An infinite flat honeycomb sheet of HgSe, with a cell of 8.2 bohr and model ions

The sheet has two axes of 8.2 bohr at 120°, and each cell holds Hg at (1/3, 2/3, 0) and Se at (2/3, 1/3, 0), given as two fractions of those axes and a height z in bohr. The atoms are clamped model ions, with Z = 2, r_c = 1 for Hg, and Z = 6, r_c = 0.85 for Se. They repel as point charges, and attract an electron by −Z[erf(2r/r_c + 2) + erf(2r/r_c − 2)]/2r. Electrons, N = 8 per cell, move in all of three-dimensional space with kinetic energy p²/2 and repulsion 1/r (atomic units). Bound the ground-state energy per cell, e, in the limit of large periodic supercells.

Bounds are rounded outwards (lower ones down, upper ones up). Gaps and percentages come from the printed numbers.

From below. Replace the repulsion by erf(r/s)/r with s = 1.6, which is smaller and has a positive Fourier transform. Its energy then lies above its tangent at any reference charge (Onsager). Neutralize each ion by Gaussian clouds ∝ exp(−r²/w²), with the charges Hg 2 (w = 2.7); Se 6 (w = 1.7). The electrons become independent, and a cloud of charge q adds q erf(r/√(w² + s²))/r to its ion's potential, which makes it short-ranged:

r | 0.5 | 1 | 2 | 3 | 4
Hg | 0.40 | −0.30 | −0.37 | −0.12 | −0.036
Se | 1.4 | −1.4 | −0.68 | −0.14 | −0.023

The constants per cell are −N/(s√π) = −2.821 for the electrons' self-energy, −7.578 for the clouds', and 0.469 from the leftover repulsions Σqq′ erfc(d/√(w² + w′² + s²))/d between sites at distance d. They come from these pairs, at unrounded d:

pair | d | number per cell | energy
Hg–Se | 4.734 | 3 | 0.461
Hg–Hg | 8.200 | 3 | 0.007
others | – | – | 0.001

Neumann walls can only lower the levels, so cut space at a centred slab of thickness 12. Outside it the potential exceeds −0.0026, so nothing there lies below the Fermi level, −0.153. Each screened ion's potential is negative from the walls on, so adding its mirror images lowers the potential inside and makes it periodic. Those bands are certified with 2158 cosine and plane waves, where a Schur complement for the others costs 0.0032, and on 64 k-points, where concavity in k costs 0.016. With both allowances they sum to at least −2.445, and the occupied ones, with all but the farthest waves' part of that complement, are:

band | parity | near k = 0 | sampled range | electrons | energy
1 | even in z | −0.617 | −0.617 to −0.608 | 2 | −1.222
2 | even in z | −0.180 | −0.265 to −0.180 | 2 | −0.490
3 | even in z | −0.180 | −0.218 to −0.180 | 2 | −0.397
4 | odd in z | −0.174 | −0.174 to −0.153 | 2 | −0.319
The energies total −2.428. Concavity, the farthest waves and rounding take off another 0.017.

From above. Take Bloch orbitals that vanish on the walls (2007 waves, periodic parts frozen around each of 25 k-points). Confining the electric field to the slab can only raise its energy (Thomson), which bounds the electrostatics by an Ewald sum over mirror images, whose cores only repel. The freezing damps exchange at separation r by no more than a factor 1 − (r/19)², and what lies beyond is negative and dropped.

trial state | kinetic | ions and Hartree ≤ | exchange ≤ | e ≤ | time
unpolarized | 3.402 | −11.401 | −2.188 | −10.18 | 9 s

The lower bound depends on the clouds as follows, each with its own s. The sums list the three constants in the order above, and gaps are relative to the trial state's exchange energy.

clouds | s | constants + bands | e ≥ | gap to −10.18, over 2.188 | time
points (w = 0) | 2.4 | −1.881 − 9.403 + 0.040 − 2.310 | −13.56 | 154% | 6 s
Hg 2 (w = 2.7); Se 6 (w = 1.7) | 1.6 | −2.821 − 7.578 + 0.469 − 2.445 | −12.38 | 101% | 7 s

At fixed clouds, s trades two losses, measured here in the best trial state: the dropped repulsion erfc(r/s)/r, mirror images included, and the energy of the density's fluctuations about its mean.

s | dropped repulsion | fluctuations | constants + bands | e ≥
0.72 | 0.185 | 4.24 | −6.269 − 8.674 + 0.314 − 0.579 | −15.21
1.1 | 0.433 | 2.24 | −4.103 − 8.250 + 0.365 − 1.033 | −13.03
1.6 | 0.899 | 1.18 | −2.821 − 7.578 + 0.469 − 2.445 | −12.38
2 | 1.36 | 0.780 | −2.257 − 7.018 + 0.588 − 3.909 | −12.60
2.4 | 1.86 | 0.547 | −1.881 − 6.479 + 0.738 − 5.469 | −13.10

The walls can also be moved in. The spreads are the electrons' uncertified rms z.

slab | potential outside ≥ | e ≥ (Neumann) | spread | e ≤ (Dirichlet) | spread
7 | −0.13 | −12.50 | 1.38 | −9.99 | 1.21
10 | −0.013 | −12.39 | 1.37 | −10.17 | 1.36
12 | −0.0026 | −12.38 | 1.35 | −10.18 | 1.40

So −12.38 ≤ e ≤ −10.18, a gap of 0.275 per electron. Per cell it is 101% of the trial exchange energy and 22% of the upper bound's size. Narrowing the slab to 7 costs 0.12 below and 0.19 above. At s = 1.6 the two losses make up 40.9% and 53.6% of the gap, and the band sum's allowances 0.9%, which leaves 4.6% for the rest.